Two electrons in a harmonic trap with a dimple, in one dimension

Two electrons (ħ = m = 1) move in the continuum on the whole line, in the potential v(x) = 0.25x² − exp(−x²). They have the softened Coulomb repulsion w(r) = 1/√(r² + 1). E is the lowest singlet, and E′ the lowest triplet.

Bounds, including those on v, orbital energies and Onsager's cost, are rounded outwards (lower ones down, upper ones up). Gaps and the percentage recovered come from the printed numbers.

Cutting the line at ±5 with Neumann conditions can only lower E, and v ≥ 6.249 outside. With one or two electrons out there, their repulsion dropped and the rest bounded as below, the energy is at least −0.339 + 6.249 = 5.910 or 2 × 6.249 = 12.498. So a lower bound for |x| < 5 holds on the whole line, up to 5.910.

Inside the cuts, orbitals 1 to 3 have energies of at least −0.339, 0.759, 1.561. Dropping w gives E ≥ −2 × 0.339 = −0.678.

Onsager: w is positive definite, so the two electrons with countercharges 0.9 and 0.9 at −0.5 and 0.5 have energy ≥ 0, self-terms included. In place of their repulsion, v gains 0.9w(|x + 0.5|) + 0.9w(|x − 0.5|), at a cost of ½(2 + 0.9² + 0.9²)w(0) + 0.81w(1) ≤ 2.383. The new levels inside the cuts give E ≥ 2 × 1.129 − 2.383 = −0.125, recovering 70% of w's effect (about 0.791).

A preliminary trial state gives E ≤ 0.12. Bazley's inequality w ≥ P[P(w + c)⁻¹P]⁻¹P − c holds for any projection P and shift c > 0. If P keeps the orbital products with energy under the cutoff 0.12 + c, all others stay at or above 0.12, and a finite matrix gives the bound. For the orbitals (1,1) alone, ⟨w⟩ ≈ 0.803 would become 1/0.5603 − 1 ≈ 0.785 at c = 1. The cutoff 1.12 keeps (1,1) and (1,2), where 1/(w + 1) ≈ [[0.560, 0], [0, 0.574]]. From unrounded entries and orbital energies, H becomes [[0.108, 0], [0, 1.164]], which gives 0.108. The final trial state's main configurations in the first eight orbitals have these uncertified weights.
orbitals | energy | in that matrix's lowest state | in the final trial state
(1,1) | −2 × 0.339 = −0.678 | 1.0000 | 0.9926
(1,3) | −0.339 + 1.561 = 1.222 | left out | 0.0043
(2,2) | 2 × 0.759 = 1.518 | left out | 0.0027
all others | – | under 0.0005 | 0.0004

Rayleigh–Ritz with walls at ±5 gives upper bounds, and gaps are relative to w's effect, 0.791.
c | cutoff | Neumann states | lower | upper | gap | time
1 | 1.12 | 2 | 0.108 | 0.127 | 2.4% | 20 ms
2 | 2.12 | 5 | 0.1117 | 0.1141 | 0.30% | 20 ms
5 | 5.12 | 17 | 0.11253 | 0.11273 | 0.025% | 20 ms
10 | 10.12 | 58 | 0.112587 | 0.112604 | 0.0021% | 30 ms
At the fixed cutoff 5.12, c = 0.25 gives 0.111423, c = 2.5 gives 0.112383, c = 5 gives 0.112537 and c = 5.5 gives only the omitted states' 5.12 − 5.5 = −0.38. Altogether 0.112587 ≤ E ≤ 0.112604.

The same method encloses the other state.
state | bound without w (inside the cuts) | main orbitals and weight | lower | upper | minus E
lowest triplet | 0.420 | (1,2), 99% | 0.975451 | 0.975471 | [0.862847, 0.862884]

Other repulsions give:
w | E | E′ − E
0.1/√(r² + 1) | [−0.59601, −0.59600] | [1.07414, 1.07416]
0.25/√(r² + 1) | [−0.47627, −0.47626] | [1.03871, 1.03874]
0.5/√(r² + 1) | [−0.27808, −0.27807] | [0.97979, 0.97982]
1.5/√(r² + 1) | [0.49449, 0.49451] | [0.74807, 0.74811]